Conserved strings in an Ising model with transverse fields on some sites on an open chain of six sites

Each site has a spin ½ with Pauli matrices X, Y, Z, and a string is a product of these. Find the lowest eigenvalue E₀, and the next, of
  (a) H = −2Z₁Z₂ − 2Z₂Z₃ − 2Z₃Z₄ − 2Z₄Z₅ − 2Z₅Z₆ − X₅
  (b) H = Z₁Z₂ + Z₂Z₃ + Z₃Z₄ + Z₄Z₅ + Z₅Z₆ − X₄
  (c) H = −2Z₁Z₂ − Z₂Z₃ − 2Z₃Z₄ − Z₄Z₅ − 4Z₅Z₆ − 4X₁ − 4X₃

Lower bounds are rounded down. Percentages come from the rounded numbers as printed.

(a) A sum Σ aP of mutually anticommuting strings squares to Σ a², so it is at least −√(Σ a²). Splitting the terms into such groups,
  −X₅ − 2Z₄Z₅ ≥ −√(1 + 4) = −√5
  −2Z₁Z₂ − 2Z₂Z₃ − 2Z₃Z₄ − 2Z₅Z₆ ≥ −8 (term by term)
and E₀ ≥ −8 − √5 ≥ −10.2361.

The independent strings q₁ = Z₁Z₂, q₂ = Z₂Z₃, q₃ = Z₃Z₄ and q₄ = Z₄Z₆ commute with each other and with every term, so each can be set to ±1. Since Z₅Z₆ = q₄·Z₄Z₅, Z₁Z₂ = q₁, Z₂Z₃ = q₂, Z₃Z₄ = q₃,
  H = −2q₁ − 2q₂ − 2q₃ + (−2 − 2q₄)Z₄Z₅ − X₅.
Here Z₄Z₅ and X₅ anticommute. In a sector their sum is traceless, and gives a square root with either sign.

Each row is a sector. Its lowest level is the constant, if any, minus the length of each vector of coefficients.
q₁ q₂ q₃ q₄ | constant | coefficients of Z₄Z₅, X₅ | lowest level
+ + + + | −6 | (−4, −1) | −6 − √17 ≈ −10.123
+ + + − | −6 | (0, −1) | −7
+ + − + | −2 | (−4, −1) | −2 − √17 ≈ −6.123
+ + − − | −2 | (0, −1) | −3
+ − + + | −2 | (−4, −1) | −2 − √17 ≈ −6.123
+ − + − | −2 | (0, −1) | −3
+ − − + | 2 | (−4, −1) | 2 − √17 ≈ −2.123
+ − − − | 2 | (0, −1) | 1
− + + + | −2 | (−4, −1) | −2 − √17 ≈ −6.123
− + + − | −2 | (0, −1) | −3
− + − + | 2 | (−4, −1) | 2 − √17 ≈ −2.123
− + − − | 2 | (0, −1) | 1
− − + + | 2 | (−4, −1) | 2 − √17 ≈ −2.123
− − + − | 2 | (0, −1) | 1
− − − + | 6 | (−4, −1) | 6 − √17 ≈ 1.877
− − − − | 6 | (0, −1) | 5

Each choice of the q's and of the roots' signs holds two states. So E₀ = −6 − √17 ≈ −10.1231, with two states. The next level is −7, and the gap is −1 + √17 ≈ 3.1231. The first bound was 1.1% too low.

(b) Grouping the terms,
  −X₄ + Z₃Z₄ ≥ −√(1 + 1) = −√2
  Z₁Z₂ + Z₂Z₃ + Z₄Z₅ + Z₅Z₆ ≥ −4 (term by term)
and E₀ ≥ −4 − √2 ≥ −5.4143.

The independent strings q₁ = Z₁Z₂, q₂ = Z₂Z₃, q₃ = Z₃Z₅ and q₄ = Z₅Z₆ commute with each other and with every term, so each can be set to ±1. Since Z₄Z₅ = q₃·Z₃Z₄, Z₁Z₂ = q₁, Z₂Z₃ = q₂, Z₅Z₆ = q₄,
  H = q₁ + q₂ + q₄ + (1 + q₃)Z₃Z₄ − X₄.
Here Z₃Z₄ and X₄ anticommute. In a sector their sum is traceless, and gives a square root with either sign.

q₁ q₂ q₃ q₄ | constant | coefficients of Z₃Z₄, X₄ | lowest level
+ + + + | 3 | (2, −1) | 3 − √5 ≈ 0.764
+ + + − | 1 | (2, −1) | 1 − √5 ≈ −1.236
+ + − + | 3 | (0, −1) | 2
+ + − − | 1 | (0, −1) | 0
+ − + + | 1 | (2, −1) | 1 − √5 ≈ −1.236
+ − + − | −1 | (2, −1) | −1 − √5 ≈ −3.236
+ − − + | 1 | (0, −1) | 0
+ − − − | −1 | (0, −1) | −2
− + + + | 1 | (2, −1) | 1 − √5 ≈ −1.236
− + + − | −1 | (2, −1) | −1 − √5 ≈ −3.236
− + − + | 1 | (0, −1) | 0
− + − − | −1 | (0, −1) | −2
− − + + | −1 | (2, −1) | −1 − √5 ≈ −3.236
− − + − | −3 | (2, −1) | −3 − √5 ≈ −5.236
− − − + | −1 | (0, −1) | −2
− − − − | −3 | (0, −1) | −4

Each choice of the q's and of the roots' signs holds two states. So E₀ = −3 − √5 ≈ −5.2361, with two states. The next level is −4, and the gap is −1 + √5 ≈ 1.2361. The first bound was 3.4% too low.

(c) Grouping the terms,
  −4X₁ − 2Z₁Z₂ ≥ −√(16 + 4) = −2√5
  −4X₃ − 2Z₃Z₄ ≥ −√(16 + 4) = −2√5
  −Z₂Z₃ − Z₄Z₅ − 4Z₅Z₆ ≥ −6 (term by term)
and E₀ ≥ −6 − 4√5 ≥ −14.9443.

The independent strings q₁ = Z₂Z₄, q₂ = Z₄Z₅ and q₃ = Z₅Z₆ commute with each other and with every term, so each can be set to ±1. Since Z₃Z₄ = q₁·Z₂Z₃, Z₄Z₅ = q₂, Z₅Z₆ = q₃,
  H = −q₂ − 4q₃ − 2Z₁Z₂ − 4X₁ + (−1 − 2q₁)Z₂Z₃ − 4X₃.
Here Z₁Z₂ and X₁ anticommute, and Z₂Z₃ and X₃ anticommute, while the two groups commute. In a sector both groups and their product are traceless, so each gives a square root with either sign.

q₁ q₂ q₃ | constant | coefficients of Z₁Z₂, X₁ | coefficients of Z₂Z₃, X₃ | lowest level
+ + + | −5 | (−2, −4) | (−3, −4) | −10 − 2√5 ≈ −14.472
+ + − | 3 | (−2, −4) | (−3, −4) | −2 − 2√5 ≈ −6.472
+ − + | −3 | (−2, −4) | (−3, −4) | −8 − 2√5 ≈ −12.472
+ − − | 5 | (−2, −4) | (−3, −4) | −2√5 ≈ −4.472
− + + | −5 | (−2, −4) | (1, −4) | −5 − 2√5 − √17 ≈ −13.595
− + − | 3 | (−2, −4) | (1, −4) | 3 − 2√5 − √17 ≈ −5.595
− − + | −3 | (−2, −4) | (1, −4) | −3 − 2√5 − √17 ≈ −11.595
− − − | 5 | (−2, −4) | (1, −4) | 5 − 2√5 − √17 ≈ −3.595

Each choice of the q's and of the roots' signs holds two states. So E₀ = −10 − 2√5 ≈ −14.4721, with two states. The next level is −5 − 2√5 − √17, and the gap is 5 − √17 ≈ 0.8769. The first bound was 3.3% too low.